Bounds at every coupling for a quadratic-plus-octic potential in five dimensions

A particle in five dimensions has H = −∇² + V with V = 4r² + gr⁸ (ħ²/2m = 1). E₀ is its lowest energy. Enclose E₀ for every g > 0 between two values of a single function.

Bounds are rounded outwards (lower ones down, upper ones up). Percentage gaps come from the rounded numbers as printed.

The ground state has no node, so work among radial states. Here ∇²ψ = ψ″ + 4ψ′/r, with weight r⁴.

With s = √⟨r²⟩, the uncertainty principle puts the kinetic energy at or above 25/(4s²), and ⟨r⁸⟩ ≥ s⁸. So E₀ ≥ ε(g), the minimum of Φ(s) = gs⁸ + 4s² + 25/(4s²). Setting Φ′ = 0 gives
  g = 25/(16s¹⁰) − 1/s⁶ and ε = 3s² + 125/(16s²)
which is the global minimum, as Φ(t) − ε = (t² − s²)²[25/(4s⁴) + g(t⁶ + 2s²t⁴ + 3s⁴t²)]/t².

The state ψ = e^(−ar²/2) with a = 5/(2s²) saturates the first inequality, but has ⟨r⁸⟩ = 3465/(16a⁴) = 693s⁸/125. So ε(g) ≤ E₀ ≤ ε(693g/125), and as g → ∞ the ratio of the bounds tends to (693/125)^(1/5) ≈ 1.41. At g = 1/10, 1 and 10, Φ is least near s = 1.078, 0.9645 and 0.8050, and at 693/125 times those couplings near 1.001, 0.8466 and 0.6890.

At three couplings, the last bounds on E₀ and their gap as a share of the kinetic energy are
g | lower | upper | numerical (uncertified) | kinetic energy (uncertified) | gap
1/10 | 10.20 | 10.81 | 10.72 | 6.10 | 10%
1 | 11.18 | 13.06 | 12.72 | 8.33 | 23%
10 | 14.0 | 17.9 | 17.1 | 12.5 | 31%